Temple and Schur bounds for Ni₆ as an open chain of 6

All 6 sites are Ni²⁺ (s = 1). H = Σ J Sᵢ·Sⱼ over 5 bonds (model values, cm⁻¹):
J = 20 on 1–2, 2–3, 4–5, 5–6
J = 18 on 3–4
Bound E(S), the lowest energy of total spin S, and find the ground state's spin.

Bounds are rounded outwards (lower ones down, upper ones up), and the squared elements w and the terms of Schur's sum are rounded up. Errors and differences come from the printed numbers.

With S(…) summing spins, H is H₀ = 20 S(1,3)·S₂ + 20 S(4,6)·S₅ plus V = 18 S₃·S₄. If S(1,3), S(1,2,3), S(4,6) and S(4,5,6) have spins a, b, c and d, H₀ has Kambe's levels ε = −10 a(a+1) + 10 b(b+1) − 10 c(c+1) + 10 d(d+1) − 40. Also 18 S₃·S₄ ≥ −18×1×(1 + 1) = −36.

By Weyl, a sector's nth level is at least its nth ε − 36; ρ is this bound for n = 2. Its first Kambe state has ⟨H⟩ = η ≥ E, where each bond of V adds J × projection factors × the dot product of the groups it joins. V's squared elements w to other states follow from 6j symbols, and only nonzero ones are listed. Temple gives E ≥ η − Σw/(ρ − η) if η < ρ. The Schur complement gives E ≥ L if L < ρ and Σ w/(ε − 36 − L) ≤ η − L.

S = 0, 15 multiplets: (a, b, c, d) = (2, 1, 2, 1) at ε = −120, (1, 0, 1, 0) at −80, (1, 1, 2, 1) at −80, (2, 1, 1, 1) at −80, …
  η = −120 + 18×(3/4)×(3/4)×(−2) = −140.25, and ρ = −116.
  To (1, 0, 1, 0) at −80: w = 18²×25/108 = 75
  To (1, 1, 2, 1) at −80: w = 18²×15/64 < 75.94
  To (2, 1, 1, 1) at −80: w = 18²×15/64 < 75.94
  To (1, 1, 1, 1) at −40: w = 18²×25/576 < 14.07
  To (2, 2, 2, 2) at −40: w = 18²×27/320 < 27.34
  To (1, 2, 2, 2) at 0: w = 18²×1/320 = 1.0125
  To (2, 2, 1, 2) at 0: w = 18²×1/320 = 1.0125
  To (1, 2, 1, 2) at 40: w = 18²×1/8640 = 0.0375
  Temple: E ≥ −140.25 − 270.3525/24.25 ≥ −151.40.
  Schur: L = −147.95 works, as 75/31.95 + 75.94/31.95 + 75.94/31.95 + 14.07/71.95 + 27.34/71.95 + 1.0125/111.95 + 1.0125/111.95 + 0.0375/151.95 ≤ 2.348 + 2.377 + 2.377 + 0.196 + 0.38 + 0.01 + 0.01 + 0.001 = 7.699 ≤ 7.7.

S = 1, 36 multiplets: (a, b, c, d) = (2, 1, 2, 1) at ε = −120, (1, 0, 2, 1) at −100, (2, 1, 1, 0) at −100, (1, 1, 2, 1) at −80, …
  η = −120 + 18×(3/4)×(3/4)×(−1) = −130.125, and ρ = −136.
  To (1, 0, 2, 1) at −100: w = 18²×5/16 = 101.25
  To (2, 1, 1, 0) at −100: w = 18²×5/16 = 101.25
  To (1, 1, 2, 1) at −80: w = 18²×15/256 < 18.99
  To (2, 1, 1, 1) at −80: w = 18²×15/256 < 18.99
  To (2, 1, 2, 2) at −80: w = 18²×27/256 < 34.18
  To (2, 2, 2, 1) at −80: w = 18²×27/256 < 34.18
  To (1, 0, 1, 1) at −60: w = 18²×25/432 = 18.75
  To (1, 1, 1, 0) at −60: w = 18²×25/432 = 18.75
  To (1, 1, 1, 1) at −40: w = 18²×25/2304 < 3.516
  To (1, 1, 2, 2) at −40: w = 18²×5/256 < 6.329
  To (2, 1, 1, 2) at −40: w = 18²×1/256 < 1.266
  To (1, 2, 2, 1) at −40: w = 18²×1/256 < 1.266
  To (2, 2, 1, 1) at −40: w = 18²×5/256 < 6.329
  To (2, 2, 2, 2) at −40: w = 18²×81/1280 < 20.51
  To (1, 1, 1, 2) at 0: w = 18²×5/6912 < 0.2344
  To (1, 2, 1, 1) at 0: w = 18²×5/6912 < 0.2344
  To (1, 2, 2, 2) at 0: w = 18²×3/1280 < 0.7594
  To (2, 2, 1, 2) at 0: w = 18²×3/1280 < 0.7594
  To (1, 2, 1, 2) at 40: w = 18²×1/11520 < 0.02813
  Temple fails, as η ≥ ρ.
  Schur: L = −149.53 works, as 101.25/13.53 + 101.25/13.53 + 18.99/33.53 + 18.99/33.53 + 34.18/33.53 + 34.18/33.53 + 18.75/53.53 + 18.75/53.53 + 3.516/73.53 + 6.329/73.53 + 1.266/73.53 + 1.266/73.53 + 6.329/73.53 + 20.51/73.53 + 0.2344/113.53 + 0.2344/113.53 + 0.7594/113.53 + 0.7594/113.53 + 0.02813/153.53 ≤ 7.484 + 7.484 + 0.567 + 0.567 + 1.02 + 1.02 + 0.351 + 0.351 + 0.048 + 0.087 + 0.018 + 0.018 + 0.087 + 0.279 + 0.003 + 0.003 + 0.007 + 0.007 + 0.001 = 19.402 ≤ 19.405.

S = 2, 40 multiplets: (a, b, c, d) = (2, 1, 2, 1) at ε = −120, (1, 1, 2, 1) at −80, (2, 1, 1, 1) at −80, (2, 1, 2, 2) at −80, …
  η = −120 + 18×(3/4)×(3/4) = −109.875, and ρ = −116.
  To (1, 1, 2, 1) at −80: w = 18²×15/256 < 18.99
  To (2, 1, 1, 1) at −80: w = 18²×15/256 < 18.99
  To (2, 1, 2, 2) at −80: w = 18²×243/1280 < 61.51
  To (2, 2, 2, 1) at −80: w = 18²×243/1280 < 61.51
  To (1, 0, 2, 2) at −60: w = 18²×1/16 = 20.25
  To (2, 2, 1, 0) at −60: w = 18²×1/16 = 20.25
  To (1, 1, 1, 1) at −40: w = 18²×25/2304 < 3.516
  To (1, 1, 2, 2) at −40: w = 18²×9/256 < 11.4
  To (2, 1, 1, 2) at −40: w = 18²×9/1280 < 2.279
  To (1, 2, 2, 1) at −40: w = 18²×9/1280 < 2.279
  To (2, 2, 1, 1) at −40: w = 18²×9/256 < 11.4
  To (2, 2, 2, 2) at −40: w = 18²×189/6400 < 9.569
  To (1, 0, 1, 2) at −20: w = 18²×1/432 = 0.75
  To (1, 2, 1, 0) at −20: w = 18²×1/432 = 0.75
  To (1, 1, 1, 2) at 0: w = 18²×1/768 < 0.4219
  To (1, 2, 1, 1) at 0: w = 18²×1/768 < 0.4219
  To (1, 2, 2, 2) at 0: w = 18²×7/6400 < 0.3544
  To (2, 2, 1, 2) at 0: w = 18²×7/6400 < 0.3544
  To (1, 2, 1, 2) at 40: w = 18²×7/172800 < 0.01313
  Temple fails, as η ≥ ρ.
  Schur: L = −126.86 works, as 18.99/10.86 + 18.99/10.86 + 61.51/10.86 + 61.51/10.86 + 20.25/30.86 + 20.25/30.86 + 3.516/50.86 + 11.4/50.86 + 2.279/50.86 + 2.279/50.86 + 11.4/50.86 + 9.569/50.86 + 0.75/70.86 + 0.75/70.86 + 0.4219/90.86 + 0.4219/90.86 + 0.3544/90.86 + 0.3544/90.86 + 0.01313/130.86 ≤ 1.749 + 1.749 + 5.664 + 5.664 + 0.657 + 0.657 + 0.07 + 0.225 + 0.045 + 0.045 + 0.225 + 0.189 + 0.011 + 0.011 + 0.005 + 0.005 + 0.004 + 0.004 + 0.001 = 16.98 ≤ 16.985.

Diagonalization certifies −144.3612 ≤ E(0) ≤ −144.3611. Errors from that upper end, relative to η − E ≈ −140.25 + 144.3611 = 4.1111, with Schur and Ritz keeping the lowest Kambe states exactly:
  Weyl: ≥ −156 (283%)
  Temple: ≥ −151.40 (171%)
  1 state: ≥ −147.95 (87%), ≤ −140.25 (100%)
  4 states: ≥ −144.49 (3.1%), ≤ −143.77 (14%)
  6 states: ≥ −144.48 (2.9%), ≤ −143.83 (13%)
  10 states: ≥ −144.3707 (0.23%), ≤ −144.317 (1.1%)
  14 states: ≥ −144.3612 (<0.01%), ≤ −144.3611 (<0.01%)
Second-order perturbation theory, −140.25 − 75/40 − 75.94/40 − 75.94/40 − 14.07/80 − 27.34/80 − 1.0125/120 − 1.0125/120 − 0.0375/160 ≈ −146.46, is too low by 51% of η − E.

For other spins Weyl gives E(3) ≥ −116 from (2, 1, 2, 2), E(4) ≥ −76 from (2, 2, 2, 2), E(5) ≥ −16 from (2, 2, 2, 3), and no less for the rest. That leaves S = 0 and 1 open. With every sector diagonalized, E(0) ≤ −144.3611 and any other spin has E ≥ −138.617, so 0 is lowest, by at least 5.7441 cm⁻¹.